A ground-state bootstrap for a spin-½ chain of period two with XZX, YYX and ZX terms

Each cell n ∈ ℤ has two spins ½, with Pauli matrices (Xₙ, Yₙ, Zₙ) and (X′ₙ, Y′ₙ, Z′ₙ), and

H = Σₙ [X′ₙZₙ₊₁X′ₙ₊₁ − Y′ₙYₙ₊₁X′ₙ₊₁ + 0.5 ZₙX′ₙ].

Without a trial state, bound ⟨ZₙX′ₙ⟩ and the energy per cell, e, in every translation-invariant ground state.

Bounds are rounded outwards (lower ones down, upper ones up). Widths and percentages come from the printed bounds.

A ground state is stationary and no local operator A can lower its energy, so ⟨[H, A]⟩ = 0 and ⟨A†[H, A]⟩ ≥ 0. For example,

[H, Xₙ] = 2i(0.5YₙX′ₙ + X′ₙ₋₁YₙX′ₙ + Y′ₙ₋₁ZₙX′ₙ),
[H, Zₙ] = 2i(−Y′ₙ₋₁XₙX′ₙ),
[H, X′ₙ] = 2i(Z′ₙYₙ₊₁X′ₙ₊₁),
[H, Z′ₙ] = 2i(−0.5ZₙY′ₙ − X′ₙ₋₁ZₙY′ₙ + Y′ₙ₋₁YₙY′ₙ − X′ₙYₙ₊₁X′ₙ₊₁ − Y′ₙZₙ₊₁X′ₙ₊₁).

A semidefinite program over locally translation-invariant density matrices on five spins (ordered 1, 1′, 2, …) gives only ⟨ZₙX′ₙ⟩ ≥ −1. Each line adds one equation, or the real part of one inequality, rescaled and with its strings translated to the origin. It was picked for its gain and brevity, from up to 12 violated ones tried at that step. Its value at the previous optimum and the program's new bound follow.
- A = Y′₁X₂: ⟨2Z₁X′₁ + Z₁Z′₁X₂ + Y′₁Y₂X′₂ + 2X′₁Z₂Z′₂X₃ − 2Y′₁Y₂Z′₂X₃⟩ = 0 (was −2.00), and now ⟨ZₙX′ₙ⟩ ≥ −0.916.
- A = 3Z₂ − Y′₁Y₂: ⟨4Z₁X′₁ − 3Z₁Z′₁X₂ − 2X′₁Z₂X′₂ + 17Y′₁Y₂X′₂ − 6X′₁Z₂Z′₂X₃ + 6Y′₁Y₂Z′₂X₃⟩ ≥ 0 (was −5.67), and now ⟨ZₙX′ₙ⟩ ≥ −0.865.
- A = Z₁Y′₁X₂: ⟨Z′₁X₂ + 2Z₁Z₂X′₂ + 2X′₁Z′₂X₃ + Z₁Y′₁Y₂X′₂⟩ = 0 (was 0.24), and now ⟨ZₙX′ₙ⟩ ≥ −0.860.
- A = Y′₁ − 2iX₂ + 2iX′₁X₂: ⟨11Z₁X′₁ − 2Z₁Z′₁X₂ − 12X′₁Z₂X′₂ + 4Y′₁Y₂X′₂ − 4X′₁Z₂Z′₂X₃ + 4Y′₁Y₂Z′₂X₃⟩ ≥ 0 (was −1.13), and now ⟨ZₙX′ₙ⟩ ≥ −0.850.

Starting afresh from ⟨ZₙX′ₙ⟩ ≤ 1:
- A = Y′₁X₂: ⟨2Z₁X′₁ + Z₁Z′₁X₂ + Y′₁Y₂X′₂ + 2X′₁Z₂Z′₂X₃ − 2Y′₁Y₂Z′₂X₃⟩ = 0 (was 2.00), and now ⟨ZₙX′ₙ⟩ ≤ 0.916.
- A = Y′₁ + 2Z₁Y′₁ − iZ₁Z′₁: ⟨2Z₁ + 4X′₁ + 7Z₁X′₁ + 4X′₁Z₂ + 4X′₁X′₂ + 12X′₁Z₂X′₂ − 2Y′₁Y₂X′₂ + 2Z₁Z₂X′₂ + 4Z₁X′₁Z₂X′₂⟩ ≤ −1 (was 24.42), and now ⟨ZₙX′ₙ⟩ ≤ 0.820.
- A = 2Z₂ − X′₁Z₂ + 2Y′₁Y₂: ⟨4Z₁X′₁ − Z₁Z′₁X₂ + 2X′₁Z₂X′₂ − 5Y′₁Y₂X′₂ − 2X′₁Z₂Z′₂X₃ + 2Y′₁Y₂Z′₂X₃⟩ ≤ 0 (was 3.93), and now ⟨ZₙX′ₙ⟩ ≤ 0.588.
- A = Z₁Y′₁X₂: ⟨Z′₁X₂ + 2Z₁Z₂X′₂ + 2X′₁Z′₂X₃ + Z₁Y′₁Y₂X′₂⟩ = 0 (was −0.94), and now ⟨ZₙX′ₙ⟩ ≤ 0.545.

Starting afresh from e ≤ 1.731:
- A = Y′₁ − 2iZ′₁ + 2Z₁Y′₁: ⟨4Z₁ + 20X′₁ + 17Z₁X′₁ + 8X′₁Z₂ − 8Y′₁Y₂ + 8X′₁X′₂ + 36X′₁Z₂X′₂ − 18Y′₁Y₂X′₂ + 16Z₁Z₂X′₂ + 8Z₁X′₁Z₂X′₂⟩ ≤ −8 (was 109.99), and now e ≤ 0.734.
- A = X₁ − 3X₁X′₁: ⟨3Z₁ − 5Z₁X′₁ + 6X′₁Z₂ − 6Y′₁Y₂ − 10X′₁Z₂X′₂ + 19Y′₁Y₂X′₂⟩ ≥ 0 (was −17.64), and now e ≤ 0.252.
- A = 2X₁Y′₁ + iY₁Y′₁ + 2Y₁Z′₁: ⟨4Z₁X′₁ − 4Y′₁Y₂ + 9X′₁Z₂X′₂ − 9Y′₁Y₂X′₂ − 8Z₁Z₂X′₂ − 4Z₁X′₁Z₂X′₂⟩ ≤ 0 (was 11.00), and now e ≤ 0.055.

The state may be averaged over complex conjugation and over the Pauli strings that commute with H, which settles many equations. With the remaining ones that fit the window (for single strings A within it), and the inequalities of all A on k adjacent spins, the bounds are as follows. Widths are those of e, relative to the estimate |e| ≈ 1.71583 from the trial state below.

spins | k | equations | ⟨ZₙX′ₙ⟩ | e | width / |e| | time
4 | 1 | 0 | −1 to 1 | −2.078 to 0.001 | 121% | 0.09 s
5 | 2 | 4 | −0.839 to 0.478 | −1.727 to −0.309 | 83% | 0.2 s
6 | 3 | 12 | −0.838 to −0.625 | −1.716 to −1.585 | 7.6% | 0.8 s
7 | 4 | 48 | −0.847 to −0.823 (unconverged) | −1.725 to −1.708 (unconverged) | 0.99% | 19 s

A matrix-product state of bond dimension 8 has ⟨ZₙX′ₙ⟩ = −0.8353 and proves e ≤ −1.71583. On seven spins:

conditions | ⟨ZₙX′ₙ⟩
equations only | −0.837 to 0.837
equations, k = 1 | −0.837 to 0.522
equations, k = 2 | −0.836 to 0.346
equations, k = 3 | −0.836 to −0.706
equations, k = 4 | −0.847 to −0.823 (unconverged)
e ≤ −1.71583 only | −0.841 to −0.829
equations, k = 4, e ≤ −1.71583 | −0.846 to −0.824 (unconverged)

Without a trial state, the best bounds are −0.836 ≤ ⟨ZₙX′ₙ⟩ ≤ −0.823 and −1.716 ≤ e ≤ −1.708. They come from the first table's row for seven spins, except for the lower bound on ⟨ZₙX′ₙ⟩, from the second table's row “equations, k = 2”, and the lower bound on e, from the first table's row for six spins. The programs' certificates are not printed.